A ground-state bootstrap for a spin-½ chain with XIZ, ZIX, XYY, YYX and ZZ terms

Each site n ∈ ℤ has a spin ½, with Pauli matrices Xₙ, Yₙ, Zₙ, and

H = Σₙ [−XₙZₙ₊₂ − ZₙXₙ₊₂ + 0.5 (XₙYₙ₊₁Yₙ₊₂ + YₙYₙ₊₁Xₙ₊₂) − ZₙZₙ₊₁].

Without a trial state, bound ⟨YₙYₙ₊₁⟩ and the energy per site, e, in every translation-invariant ground state.

Bounds are rounded outwards (lower ones down, upper ones up). Widths and percentages come from the printed bounds.

A ground state is stationary and no local operator A can lower its energy, so ⟨[H, A]⟩ = 0 and ⟨A†[H, A]⟩ ≥ 0. Here

[H, Xₙ] = 2i(−Zₙ₋₁Yₙ − YₙZₙ₊₁ − Xₙ₋₂Yₙ − YₙXₙ₊₂ − 0.5Xₙ₋₂Yₙ₋₁Zₙ − 0.5Xₙ₋₁ZₙYₙ₊₁ − 0.5Yₙ₋₁ZₙXₙ₊₁ − 0.5ZₙYₙ₊₁Xₙ₊₂),
[H, Yₙ] = 2i(Zₙ₋₁Xₙ + XₙZₙ₊₁ + Xₙ₋₂Xₙ − Zₙ₋₂Zₙ + XₙXₙ₊₂ − ZₙZₙ₊₂ + 0.5Yₙ₋₂Yₙ₋₁Zₙ + 0.5ZₙYₙ₊₁Yₙ₊₂),
[H, Zₙ] = 2i(Zₙ₋₂Yₙ + YₙZₙ₊₂ + 0.5Xₙ₋₂Yₙ₋₁Xₙ − 0.5Yₙ₋₂Yₙ₋₁Yₙ + 0.5Xₙ₋₁XₙYₙ₊₁ + 0.5Yₙ₋₁XₙXₙ₊₁ + 0.5XₙYₙ₊₁Xₙ₊₂ − 0.5YₙYₙ₊₁Yₙ₊₂).

A semidefinite program over locally translation-invariant density matrices on four spins gives only ⟨YₙYₙ₊₁⟩ ≥ −1. Each line adds one equation, or the real part of one inequality, rescaled and with its strings translated to the origin. It was picked for its gain and brevity, from up to 12 violated ones tried at that step. Its value at the previous optimum and the program's new bound follow. Any last steps that gained almost nothing are left out.
- A = Y₁ + iZ₁: ⟨4Z₁ − 2Y₁Y₂ − 2Z₁Z₂ − 3X₁Z₃ − 3Z₁X₃ + 2X₁Y₂Y₃ + 2Y₁Y₂X₃⟩ ≤ 0 (was 2.00), and now ⟨YₙYₙ₊₁⟩ ≥ −0.967.
- A = X₁ − X₂: ⟨2Y₁Y₂ + 4Z₁Z₂ + 2X₁Z₃ + 2Z₁X₃ − 2X₁Y₂Y₃ − X₁Z₂Z₃ − 2Y₁Y₂X₃ − Z₁Z₂X₃⟩ ≥ 0 (was −0.64), and now ⟨YₙYₙ₊₁⟩ ≥ −0.946.
- A = Y₁Z₂: ⟨2X₁ + X₁X₂ + X₁X₃ − Y₁Y₃ + 2X₁Z₂X₃ + 2Z₁X₂Z₃ + 2Z₁Y₂Y₃ − 2Z₁Z₂Z₃ + 2Y₁Y₂Z₄ + 2X₁X₃Z₄ − 2Z₁Z₃Z₄ + Y₁X₂Y₃X₄ − Y₁Y₂Y₃Y₄ + Y₁Y₂Z₃Z₄⟩ = 0 (was −1.68), and now ⟨YₙYₙ₊₁⟩ ≥ −0.931.

Starting afresh from ⟨YₙYₙ₊₁⟩ ≤ 1:
- A = X₁ + X₂: ⟨2Y₁Y₂ − 4Z₁Z₂ − 2X₁Z₃ − 2Z₁X₃ + 2X₁Y₂Y₃ − X₁Z₂Z₃ + 2Y₁Y₂X₃ − Z₁Z₂X₃⟩ ≤ 0 (was 2.00), and now ⟨YₙYₙ₊₁⟩ ≤ 0.948.
- A = Y₁ + Y₂ − iZ₁X₂: ⟨4X₁X₂ + 4Y₁Y₂ − 12Z₁Z₂ − 12X₁Z₃ − 12Z₁X₃ + 4Z₁Z₃ + 3X₁Y₂Y₃ − 2Y₁X₂Y₃ + 5Y₁Y₂X₃ + 2Y₁Y₂X₄⟩ ≤ −4 (was −0.68), and now ⟨YₙYₙ₊₁⟩ ≤ 0.931.
- A = Y₁Z₂: ⟨2X₁ + X₁X₂ + X₁X₃ − Y₁Y₃ + 2X₁Z₂X₃ + 2Z₁X₂Z₃ + 2Z₁Y₂Y₃ − 2Z₁Z₂Z₃ + 2Y₁Y₂Z₄ + 2X₁X₃Z₄ − 2Z₁Z₃Z₄ + Y₁X₂Y₃X₄ − Y₁Y₂Y₃Y₄ + Y₁Y₂Z₃Z₄⟩ = 0 (was −1.26), and now ⟨YₙYₙ₊₁⟩ ≤ 0.917.

Starting afresh from e ≤ 2.217:
- A = X₁X₂ + 3Y₁Y₂: ⟨3X₁Z₂ + 3Z₁X₂ − 10Z₁Z₂ − 19X₁Z₃ − 19Z₁X₃ + 6Z₁Z₃ + 3X₁Z₄ + 3Z₁X₄ + 5X₁Y₂Y₃ − 3Y₁X₂Y₃ + 5Y₁Y₂X₃⟩ ≤ 0 (was 42.67), and now e ≤ 0.535.
- A = 2X₁ + iY₁Z₂: ⟨4Z₁X₂ − 10Z₁Z₂ − 7X₁Z₃ − 7Z₁X₃ + 4Z₁Z₃ + 4X₁Z₄ + 4X₁X₂X₃ + 5X₁Y₂Y₃ − 2Y₁X₂Y₃ + 6Y₁Y₂X₃⟩ ≤ −4 (was 5.48), and now e ≤ 0.319.
- A = 2X₁Y₂ + Y₁X₂: ⟨8X₁Z₂ + 8Z₁X₂ + 20Z₁Z₂ + 30X₁Z₃ + 30Z₁X₃ + 16Z₁Z₃ + 8X₁Z₄ + 8Z₁X₄ + 8X₁X₂X₃ − 13X₁Y₂Y₃ − 7Y₁Y₂X₃⟩ ≥ 0 (was −22.81), and now e ≤ 0.052.

The state may be averaged over complex conjugation and over the Pauli strings that commute with H, which settles many equations. With the remaining ones that fit the window (for single strings A within it), and the inequalities of all A on k adjacent spins, the bounds are as follows. Widths are those of e, relative to the estimate |e| ≈ 1.81492 from the trial state below.

spins | k | equations | ⟨YₙYₙ₊₁⟩ | e | width / |e| | time
3 | 1 | 1 | −0.969 to 0.973 | −2.532 to 0.001 | 140% | 0.06 s
4 | 2 | 5 | −0.844 to 0.690 | −2.236 to −0.298 | 107% | 0.2 s
5 | 3 | 22 | −0.428 to 0.373 | −1.8744 to −0.803 | 59% | 2 s
6 | 3 | 92 | −0.383 to 0.333 | −1.856 to −0.816 | 57% | 29 s

A matrix-product state of bond dimension 32 has ⟨YₙYₙ₊₁⟩ = 0.0549 and proves e ≤ −1.81492. On five spins:

conditions | ⟨YₙYₙ₊₁⟩
equations only | −0.769 to 0.676
equations, k = 1 | −0.760 to 0.655
equations, k = 2 | −0.580 to 0.510
equations, k = 3 | −0.428 to 0.373
e ≤ −1.81492 only | −0.336 to 0.179
equations, k = 3, e ≤ −1.81492 | −0.240 to 0.101

The interval from commutators, of width 0.801, is 1.6 times wider than the one from the trial energy, of width 0.515. On five spins positivity alone gives e ≥ −1.8755, and commutators raise that to −1.8744, closing about 2% of its gap to −1.81492. Without a trial state, the best bounds are −0.383 ≤ ⟨YₙYₙ₊₁⟩ ≤ 0.333 and −1.856 ≤ e ≤ −0.816. They come from the first table's row for six spins. The programs' certificates are not printed.